Branching on symmetry in a 2-RDM bound: 7 electrons in 7 orbitals of the carbon dioxide anion

The carbon dioxide anion (CO₂⁻, SMILES O=[C][O-], with its heavy atoms numbered from the left). It lies in the yz plane. Bond lengths in Å: O1–C, C–O3 1.25. We keep 7 electrons in 7 localized ROHF/6-31G* orbitals of the doublet, and freeze the other 16. Filled in the mean field: 1 = π(O1–C), 2 = π(C–O3), 3 = πx(O1–C). Half filled: 4 = σ*(O1–C–O3). Empty: 5 = πx*(O1–C–O3), 6 = outer π(O1–C), 7 = outer πx(O1–C). Outer orbitals lie beyond the valence shells.

H = Σ h_pq E_pq + ½ Σ (pq|rs)(E_pq E_rs − δ_qr E_ps), where E_pq = a_p†a_q + b_p†b_q, and a and b annihilate up and down electrons. Our bounds are for this finite model, defined by these rounded integrals, with h_pq = h_qp, (pq|rs) = (qp|rs) = (rs|pq) and all others zero. Repulsion integrals under 15 were replaced by their mean field. All energies are in millihartree.
h11 = −2994, h22 = −2343, h33 = −2968, h44 = −2308, h55 = −2368, h66 = −1454, h77 = −1496, h12 = −85, h14 = 127, h16 = 406, h24 = −103, h26 = 70, h35 = −176, h37 = 515, h46 = −70, h57 = 115
(11|11) = 673, (11|22) = 261, (11|33) = 601, (11|44) = 397, (11|55) = 419, (11|66) = 503, (11|77) = 534, (22|22) = 673, (22|33) = 260, (22|44) = 397, (22|55) = 419, (22|66) = 294, (22|77) = 239, (33|33) = 652, (33|44) = 381, (33|55) = 442, (33|66) = 463, (33|77) = 571, (44|44) = 528, (44|55) = 469, (44|66) = 397, (44|77) = 344, (55|55) = 536, (55|66) = 395, (55|77) = 392, (66|66) = 435, (66|77) = 429, (77|77) = 537
(13|13) = 31, (14|14) = 68, (16|16) = 89, (24|24) = 68, (26|26) = 15, (35|35) = 97, (37|37) = 114, (45|45) = 36, (46|46) = 48, (57|57) = 51, (67|67) = 18
(11|14) = −96, (11|16) = −132, (11|24) = 42, (11|35) = 106, (11|37) = −135, (11|46) = 27, (11|57) = −71, (22|14) = 42, (22|24) = −96, (22|26) = −47, (22|35) = −57, (22|37) = −21, (22|57) = 30, (33|14) = −78, (33|16) = −116, (33|24) = 37, (33|35) = 117, (33|37) = −142, (33|46) = 24, (33|57) = −79, (44|12) = 19, (44|14) = 56, (44|16) = −61, (44|24) = 56, (44|26) = −35, (44|35) = −39, (44|37) = −60, (44|46) = −48, (44|57) = 24, (55|14) = 28, (55|16) = −64, (55|24) = 28, (55|26) = −30, (55|35) = −39, (55|37) = −79, (55|46) = −31, (55|57) = 21, (66|14) = −35, (66|16) = −81, (66|24) = 37, (66|35) = 44, (66|37) = −86, (66|57) = −31, (77|14) = −70, (77|16) = −97, (77|24) = 32, (77|35) = 105, (77|37) = −112, (77|46) = 20, (77|57) = −68
(12|14) = 15, (12|24) = 15, (13|67) = 19, (14|16) = 31, (14|35) = −62, (14|37) = 31, (14|46) = −36, (14|57) = 40, (16|24) = −15, (16|35) = −41, (16|37) = 77, (16|46) = −16, (16|57) = 34, (24|46) = −24, (35|37) = −55, (35|46) = 33, (35|57) = −59, (37|46) = −20, (37|57) = 51, (46|57) = −31

We want a narrow window on the energy E of the lowest doublet. Does symmetry help more than further positivity conditions? The variational 2-RDM (two-electron reduced density matrix) lower bound, or bootstrap, is a semidefinite program. Its unknowns are the one- and two-body moments (expectation values), and it minimizes ⟨H⟩ under conditions that the true state meets. The moments that it finds, the minimizer, need not be those of any state. They can be taken real, and averaged over spin rotations and the changes of orbitals' signs that leave H unchanged. For an open shell, averaging over rotations makes the program smaller but the bound weaker. We start with the sum rules ⟨N⟩ = 7, ⟨E_pq N⟩ = 7⟨E_pq⟩ and ⟨S²⟩ = ¾, and with ⟨O†O⟩ ≥ 0 for every O that removes two electrons (the P condition), adds two (Q) or moves one (G). Our plan from the start is to branch on a symmetry. In the first step we compare that with some cheap conditions, and then we set a target for the gap. At each later step we try further conditions, going on to larger ones, up to a limit, if none gains much. We shortlist them by their results, and from that list keep the cheapest that meets the target, or else the cheapest that gains at least two thirds as much as the best.

For orbital 1, say, n1 = E11, m1 = 2 − n1, q1 = n1 − 1, S1 is its spin, and z1, s1 and d1 project on zero, single and double occupation. A configuration lists the number of electrons in each orbital. The upper bound comes from a trial state, here the lowest doublet eigenvector, at −10322.816. Its main configurations, with their weights rounded down, are 2221000 97.0%, 1212100 0.74%, 2201200 0.67%, 1211011 0.26%, 1222000 0.19%, 2201101 0.17%. Numbers are computed in floating point unless they are called proved. Proved bounds are rounded outwards. Unproved energies and gains can be off by 1 in their last digit, as we round them so that they add up. Working uses the printed numbers, an expectation value given without working uses the unrounded moments, and a 0 may be a small number rounded.

Step 1. P, Q and G give −10331.117, which leaves a gap of 8.301. We show a few of the moments, rounded, in units of 10⁻⁴. We mostly pick ones that differ a lot from the trial state's, or that a test below depends on.
moment | meaning | trial state | minimizer
d6 | outer π(O1–C) doubly occupied | 11 | 44
m2 | holes in π(C–O3) | 7 | 73
n5 | electrons in πx*(O1–C–O3) | 270 | 421
S4·S5 | spin correlation of σ*(O1–C–O3) and πx*(O1–C–O3) | 1 | 70
S4·S6 | spin correlation of σ*(O1–C–O3) and outer π(O1–C) | −11 | −46
E62 | an electron from π(C–O3) to outer π(O1–C) | 20 | 56
E73² | a pair from πx(O1–C) to outer πx(O1–C) | −768 | −1040
Against the trial state, the minimizer changes the terms of H that move no electrons by +11.92. Among the others, it saves most on moving an electron from π(C–O3) to outer π(O1–C) (−3.42), then a pair from πx(O1–C) to outer πx(O1–C) (−3.10), then two electrons from π(O1–C) and πx(O1–C) to σ*(O1–C–O3) and πx*(O1–C–O3) (−3.03).

To find the numbered tests, we scan thousands of simple inequalities at the minimizer, and pick a few that it breaks, favouring short ones with a large estimated gain.

(1) The spin of outer π(O1–C) can't pair fully with π(O1–C) and σ*(O1–C–O3) at once. They have spin j ≤ 1, and its product with a spin ½ is at least −(j + 1)/2. So S6·(S1 + S4) ≥ −s6.
⟨s6 + S1·S6 + S4·S6⟩ = 23 + (−30) + (−46) = −53, which is impossible. The trial state gives 27.3. Mixing in 53/80.3 ≈ 66% of the trial state would repair it, so alone it can close at most that much of the gap.

Erdahl's T1 condition is ⟨O†O + OO†⟩ ≥ 0 for any sum O of products of three annihilators. The three-body terms cancel. T2 is like T1, but for products of a creator followed by two annihilators. Braces limit O to some orbitals. Three sets in braces give the orbitals for each of O's three factors. We can ask that a few orbitals have a positive reduced density matrix, with only the electron numbers and spins that the other orbitals can complete. Its higher moments are new unknowns, shared with any other condition on those orbitals.
A condition's cost is its number of Lagrange multipliers: one for an equation or inequality, and r(r + 1)/2 for each spin block with r rows, which makes 3724 for P, Q and G. Its least eigenvalue is that of its matrix at the current minimizer, in the moments' units, with a row for each distinct product of operators. Its gain is the rise in the bound when we add it and solve again. A density matrix has a row for each allowed state. Higher moments are chosen to make the least eigenvalue as large as possible, even where kept conditions share them.
To search for good orbitals for a type of condition, we estimate the gains of many choices, solve with up to three of the most promising, and list the best. Other candidates may just take the orbitals of a numbered test. In all we solve with 7 conditions, and list 4.
condition | cost | least eigenvalue | gain
(1) alone | 1 | – | 0.267
T2 on {4,6} | 39 | −20 | 0.095
density matrices of {1,4,6} and {3,5,7} | 210 | −2.4 | 2.558
T1 on {1,3,4}{1,4,5}{4,6,7} | 861 | −37 | 2.407

Now consider symmetry. Every term of H changes the number of electrons in {3,5,7} by an even amount, so an eigenstate can be taken to have a definite parity there, which is that of the number of singly occupied orbitals.
{3,5,7} is even in the trial state, which requires four inequalities. The minimizer does worst on s3 − s5 + s7 ≥ 0, with ⟨s3 − s5 + s7⟩ = 140 − 207 + 55 = −12, which shows that it mixes in the other parity.

We can add the density matrix of such a set with both parities, or branch: solve once with only its even states and once with only its odd ones, and take the lower of the two bounds.
orbitals | both parities | even | odd | gain
{3,5,7} | −10330.172 | −10330.057 | −10171.786 | 1.060
As planned, we branch on {3,5,7}, which gains less than the best of the conditions above, even though we put a low cap on their cost. The density matrix with both parities already gives 0.945 of that gain. Adding all of T1 instead would gain 5.357 at a cost of 6958. The odd branch is already above the trial state, so only the even one needs more work, and its gap is 7.241. We set a target of 2. From now on, a density matrix keeps only the states that can occur in that branch.

Step 2.
moment | meaning | trial state | minimizer
d6 | outer π(O1–C) doubly occupied | 11 | 43
m2 | holes in π(C–O3) | 7 | 71
m1n6 | holes in π(O1–C) times electrons in outer π(O1–C) | 101 | 179
S4·S5 | spin correlation of σ*(O1–C–O3) and πx*(O1–C–O3) | 1 | 55
E62 | an electron from π(C–O3) to outer π(O1–C) | 20 | 58

The negative eigenvalues of the whole T1 matrix, over spin orbitals, add up to −1209 in those units, with most weight on products of the orbitals 146 (11%), 136 (9%), 137 (6%) and 345 (5%). Those of T2 add up to −4463, led by 6†46 (4%), 1†26 (3%), 2†13 (3%) and 5†16 (3%).

(2) An odd number of electrons in π(O1–C), σ*(O1–C–O3) and outer π(O1–C) leaves a net spin. With Y = m1 − q4 − n6 and T = S1 + S4 + S6, Y + 2Tz is odd, so its square is at least 1, and averaging over rotations gives 3Y² + 4T² ≥ 3.
⟨Y²⟩ = ⟨1 + m1 + n6 + 2 z1 − s4 + 2 d6 − 2 m1q4 − 2 m1n6 + 2 q4n6⟩ = 10000 + 220 + 111 + 2(31) − 9850 + 2(43) − 2(107) − 2(179) + 2(−16) = 25
⟨T²⟩ = ⟨¾ s1 + ¾ s4 + ¾ s6 + 2 S1·S4 + 2 S1·S6 + 2 S4·S6⟩ = ¾(158) + ¾(9850) + ¾(25) + 2(−22) + 2(−29) + 2(−40) ≈ 7343
⟨3Y² + 4T² − 3⟩ = 3(25) + 4(7343) − 30000 = −553, which is impossible. The trial state gives 12.3.

(3) The spin of π(O1–C) can couple to outer π(O1–C) only while that holds one electron, and S1·S6 is −¾ in a singlet and ¼ in a triplet. So S1·S6 ≥ −¾ s6.
⟨¾ s6 + S1·S6⟩ = ¾(25) + (−29) = −10.25, which is impossible. The trial state gives 21.5. So alone it can close at most 10.25/31.75 ≈ 32% of the gap.

Doublet or quartet limits O to that spin.
We solve with 16 conditions, and list 8.
condition | cost | least eigenvalue | gain
(3) alone | 1 | – | 0.031
(2) for every choice of orbitals | 35 | – | 0.525
density matrix of {1,4,6} | 105 | −2.1 | 1.548
quartet T2 on {1,2,6}†{1,4,6}{2,4,6} | 171 | −35 | 0.772
density matrices of {1,2,6}, {1,4,6}, {2,4,6} and {3,4,5} | 420 | −4.1 | 2.608
T1 on {1,3,4}{1,4,5}{4,6,7} | 861 | −37 | 1.898
T1 on {1,2,4,5,6} | 875 | −27 | 1.631
T1 on {1,3,5}{1,6,7}{4,6,7} | 900 | −25 | 1.890
We keep the density matrices of {1,2,6}, {1,4,6}, {2,4,6} and {3,4,5}, and the gap falls to 4.633.

Step 3.
moment | meaning | trial state | minimizer
m2 | holes in π(C–O3) | 7 | 50
m2n5 | holes in π(C–O3) times electrons in πx*(O1–C–O3) | 2 | 93
S4·S5 | spin correlation of σ*(O1–C–O3) and πx*(O1–C–O3) | 1 | 10
S4·S7 | spin correlation of σ*(O1–C–O3) and outer πx(O1–C) | 0 | 12
E62 | an electron from π(C–O3) to outer π(O1–C) | 20 | −46

The negative eigenvalues of T1 add up to −638, led by 137 (10%), 146 (9%), 136 (8%) and 156 (5%). Those of T2 add up to −2226, led by 5†16 (4%), 1†25 (3%), 3†25 (3%) and 5†17 (3%).

(4) Let T = S3 + S5 + S7, the spin of πx(O1–C), πx*(O1–C–O3) and outer πx(O1–C), and R = S − T. They must couple to spin ½, so T·S = ½(S² + T² − R²) is 0 if T² = 0, and otherwise has these ranges: T² = ¾, −¼ to ¾; T² = 2, −½ to 1; T² = 15/4, −¾ to 5/4. So T² − T·S ≥ 0.
⟨T·R⟩ = ⟨S1·S3 + S2·S3 + S3·S4 + S3·S6 + S1·S5 + S2·S5 + S4·S5 + S5·S6 + S1·S7 + S2·S7 + S4·S7 + S6·S7⟩ = 8 + 6 + (−2) + 0 + (−8) + 0 + 10 + 5 + 3 + (−1) + 12 + 1 = 34
With T·S = T² + T·R, ⟨T² − T·S⟩ = ⟨−T·R⟩ = −34, which is impossible. The trial state gives 0.1.

We solve with 12 conditions, and list 6.
condition | cost | least eigenvalue | gain
(4) alone | 1 | – | 0.369
quartet T2 on {3,5,7}†{1,4,6}{2,4,6} | 171 | −8.9 | 0.167
T1 on {1,2,4,6} | 220 | −12 | 0.316
T1 on {1,7}{3,5}{1,3,4} | 246 | −16 | 0.447
density matrices of {1,2,3}, {1,2,4}, {1,2,5} and {1,2,7} | 420 | −0.10 | 0.050
density matrix of {1,2,4,6} | 460 | −1.2 | 1.905
We keep the density matrix of {1,2,4,6}, and the gap falls to 2.728.

Step 4.
moment | meaning | trial state | minimizer
m2 | holes in π(C–O3) | 7 | 32
n5 | electrons in πx*(O1–C–O3) | 270 | 319
m2n5 | holes in π(C–O3) times electrons in πx*(O1–C–O3) | 2 | 62
E61² | a pair from π(O1–C) to outer π(O1–C) | −643 | −792
E61E73 | electrons from π(O1–C) to outer π(O1–C) and from πx(O1–C) to outer πx(O1–C) | −1018 | −1098
Against the trial state, the minimizer changes the terms of H that move no electrons by +4.30. Among the others, it saves most on moving a pair from π(O1–C) to outer π(O1–C) (−1.33), then two electrons from π(O1–C) and πx(O1–C) to outer π(O1–C) and outer πx(O1–C) (−1.24), then two electrons from π(O1–C) and πx(O1–C) to σ*(O1–C–O3) and πx*(O1–C–O3) (−1.17).

The negative eigenvalues of T1 add up to −410, led by 137 (11%), 136 (8%), 445 (7%) and 156 (5%). Those of T2 add up to −1379, led by 3†25 (4%), 5†16 (3%), 1†25 (3%) and 5†36 (3%).

We solve with 22 conditions, and list 11.
condition | cost | least eigenvalue | gain
T1 on {1,7}{3,5}{1,3,4} | 246 | −6.7 | 0.224
density matrix of {3,4,5,7} | 271 | −0.43 | 0.087
density matrices of {1,2,3}, {1,2,5}, {1,2,7} and {1,3,4} | 420 | 0.01 | 0.000
density matrices of {2,3,5,7} and {3,4,5,7} | 542 | −0.43 | 0.151
quartet T2 on {3,5}†{1,2,3,6,7}{2,3,4,5,6,7} | 820 | −5.9 | 0.060
T1 on {3,5}{1,4,7}{3,4,6,7} | 823 | −21 | 0.425
T1 on {1,3,4,5,7} | 875 | −25 | 0.339
quartet T2 on {1,2,4,5,6,7}†{1,3,5,7}{2,3,5,7} | 1830 | −3.8 | 0.045
T1 on {1,3,4,5,6,7} | 2695 | −26 | 0.804
T1 on {1,2,4,6}{4,5,6,7}{1,2,3,4,6,7} | 4656 | −17 | 1.001
T2 on {3,4,5,7}†{1,3,5,7}{3,4,5,7} | 5098 | −14 | 0.203
We keep T1 on {1,3,4,5,6,7}, and the gap falls to 1.924.

T2′ extends T2 by letting each of its two squares add its own single annihilators, on any of the same orbitals, to O.
That meets the target. Without branching, the same additions and the density matrix of {3,5,7} with both parities would leave 2.174. For comparison, the even branch would leave 2.602 with all of T1 at a cost of 6958, or 0.234 with all of T2′ at a cost of 74781.

For the member of the multiplet with Sz = S, which S₊ annihilates, instead of the average over rotations, P, Q and G alone would cost 10675 and leave an energy gap of 3.890.

For the conditions that we kept, the Lagrange multipliers write H as a constant plus terms with nonnegative expectation values (a sum-of-squares certificate, too long to print). Rounding them and the trial state, checking in exact arithmetic and rounding the result outwards proves that the odd branch is at least −10171.787, and that −10324.741 ≤ E ≤ −10322.816.
Evaluating the certificate in the trial state shows where the remaining gap is, rounded so as to add up: 0.092 in P, 0.001 in Q, 1.009 in G, 0.029 in the density matrix of {3,5,7}, 0.121 in the density matrices of {1,2,6}, {1,4,6}, {2,4,6} and {3,4,5}, 0.188 in the density matrix of {1,2,4,6} and 0.484 in T1 on {1,3,4,5,6,7}.